Closed-form bounds for a benzenoid C₃₄H₂₀ hydrocarbon of eight rings in the Hubbard model

The molecule is C₃₄H₂₀, with the SMILES c1ccc2cc3c(cc2c1)c1cc2ccc4ccccc4c2cc1c1ccc2ccccc2c13. Its 34 carbons, numbered in that order, have one π orbital each, and the 41 bonds are 1–2–…–10, 11–12–…–34, 1–10, 4–9, 6–34, 7–11, 11–24, 13–22, 16–21, 25–34 and 28–33. The Hamiltonian is H = −t Σ hᵢⱼ + U Σ nᵢ↑nᵢ↓, where hᵢⱼ = Σσ (c†ᵢσ cⱼσ + h.c.) hops along a bond. Here t = 1 and U = 8, so energies are in units of t.

We bracket E₀, the lowest energy of this finite lattice model with 34 π electrons, from the bond graph and its spectrum. Working figures are rounded, while bounds come from interval arithmetic.

Bounds are rounded outwards (lower ones down, upper ones up), and working figures to the nearest. Gaps and percentages come from the printed bounds.

The graph is bipartite, with the 17 atoms 1, 3, 5, 7, 9, 12, 14, 16, 18, 20, 22, 24, 26, 28, 30, 32 and 34 on one sublattice and 17 on the other, so by Lieb's theorem the ground state has spin 0. Its adjacency matrix A has no zero eigenvalues, and the eigenvalues are ±x, where y = x² solves y¹⁷ − 41y¹⁶ + 758y¹⁵ − … − 2401 = 0. So x = 2.6155, 2.4035, 2.2770, 2.0904, 1.8073, 1.6910, 1.5292, 1.4321, 1.3281, 1.2376, 1.2093, 1.0636, 0.9135, 0.8253, 0.6460, 0.5537 and 0.4292. Dropping the repulsion gives E₀ ≥ −2Σx ≥ −48.105.

At half filling the repulsion equals 4Σ(nᵢ − 1)². Give each atom all of its repulsion and half of each hop. Its d neighbours act as one orbital with hopping √d/2, so that star's lowest energy is 2 − √(4 + d). With 20 of degree 2 and 14 of degree 3, E₀ ≥ −20×0.4495 − 14×0.6458 = −18.0312.

Langer and Mattis's bound splits H − 68 by spin, into two copies of Tσ + 2Σsᵢ(nᵢσ − ½), where Tσ is one spin's hopping and sᵢ = 2nᵢ,−σ − 1 = ±1 is conserved. With s the diagonal matrix of those signs, each is at least −½tr√(A² + 4 − 2(As + sA)). Changing sign on one sublattice reverses only the last term, so by concavity it can be dropped:
E₀ ≥ 68 − tr√(A² + 4) ≈ 68 − 2(3.2925 + 3.1268 + 3.0306 + 2.8931 + 2.6956 + 2.6191 + 2.5176 + 2.4599 + 2.4008 + 2.3519 + 2.3372 + 2.2652 + 2.1987 + 2.1636 + 2.1017 + 2.0752 + 2.0455) = −17.1500, and the certified bound is E₀ ≥ −17.151.

For upper bounds, let the two spins fill the negative levels of −A with opposite staggered potentials ±Δ. At Δ = 3.7, with ω = √(x² + Δ²), each eigenvalue ±x contributes −x²/ω to the hopping energy and Δ/ω to the total staggered moment.

x | eigenvalues | ω | x²/ω | Δ/ω
2.6155 | 2 | 4.5311 | 1.5098 | 0.8166
2.4035 | 2 | 4.4121 | 1.3093 | 0.8386
2.2770 | 2 | 4.3445 | 1.1934 | 0.8517
2.0904 | 2 | 4.2497 | 1.0283 | 0.8706
1.8073 | 2 | 4.1178 | 0.7932 | 0.8985
1.6910 | 2 | 4.0681 | 0.7029 | 0.9095
1.5292 | 2 | 4.0036 | 0.5841 | 0.9242
1.4321 | 2 | 3.9675 | 0.5169 | 0.9326
1.3281 | 2 | 3.9311 | 0.4487 | 0.9412
1.2376 | 2 | 3.9015 | 0.3926 | 0.9484
1.2093 | 2 | 3.8926 | 0.3757 | 0.9505
1.0636 | 2 | 3.8498 | 0.2938 | 0.9611
0.9135 | 2 | 3.8111 | 0.2190 | 0.9708
0.8253 | 2 | 3.7909 | 0.1797 | 0.9760
0.6460 | 2 | 3.7560 | 0.1111 | 0.9851
0.5537 | 2 | 3.7412 | 0.0819 | 0.9890
0.4292 | 2 | 3.7248 | 0.0495 | 0.9933

The hopping energy is −19.5798, and the moment per atom is m = 0.92692. Each atom's double occupancy is (1 − mᵢ²)/4, and uneven moments only lower the total, so this spin-density wave's repulsion is at most 68(1 − m²) ≈ 9.5757, and E₀ ≤ −10.004. A self-consistent unrestricted determinant reaches −10.017, with |n↑ − n↓| = 0.94 (1, 2, 3, 5, 8, 10, 12, 14, 15, 17, 18, 19, 20, 23, 26, 27, 29, 30, 31, 32) and 0.91 (4, 6, 7, 9, 11, 13, 16, 21, 22, 24, 25, 28, 33, 34) on the atoms in brackets.

A product of singlets puts the six-electron ground state on the hexagons {1, 2, 3, 4, 9, 10}, {11, 12, 13, 22, 23, 24}, {16, 17, 18, 19, 20, 21} and {25, 26, 27, 28, 33, 34} (at most −2.0481 each) and the two-electron one on 5–6, 7–8, 14–15, 29–30 and 31–32 (4 − √20 = −0.47214 each). The other 12 bonds average to zero, so E₀ ≤ −10.553.

With the product of singlets, −17.151 ≤ E₀ ≤ −10.553, a gap of 63% of that state's binding energy from separate atoms. Redoing the closed-form constructions at other U, with Δ retuned (to 0, the free determinant, for U ≤ 2), gives:

U | E₀ ≥ | ≤ spin-density wave | ≤ product of singlets | gap to the best of these
0.5 | −44.096 | −43.854 | −37.928 | 0.55%
1 | −40.550 | −39.604 | −34.212 | 2.4%
2 | −34.658 | −31.104 | −27.817 | 11%
4 | −26.334 | −18.774 | −18.816 | 40%
16 | −9.690 | −5.092 | −5.472 | 77%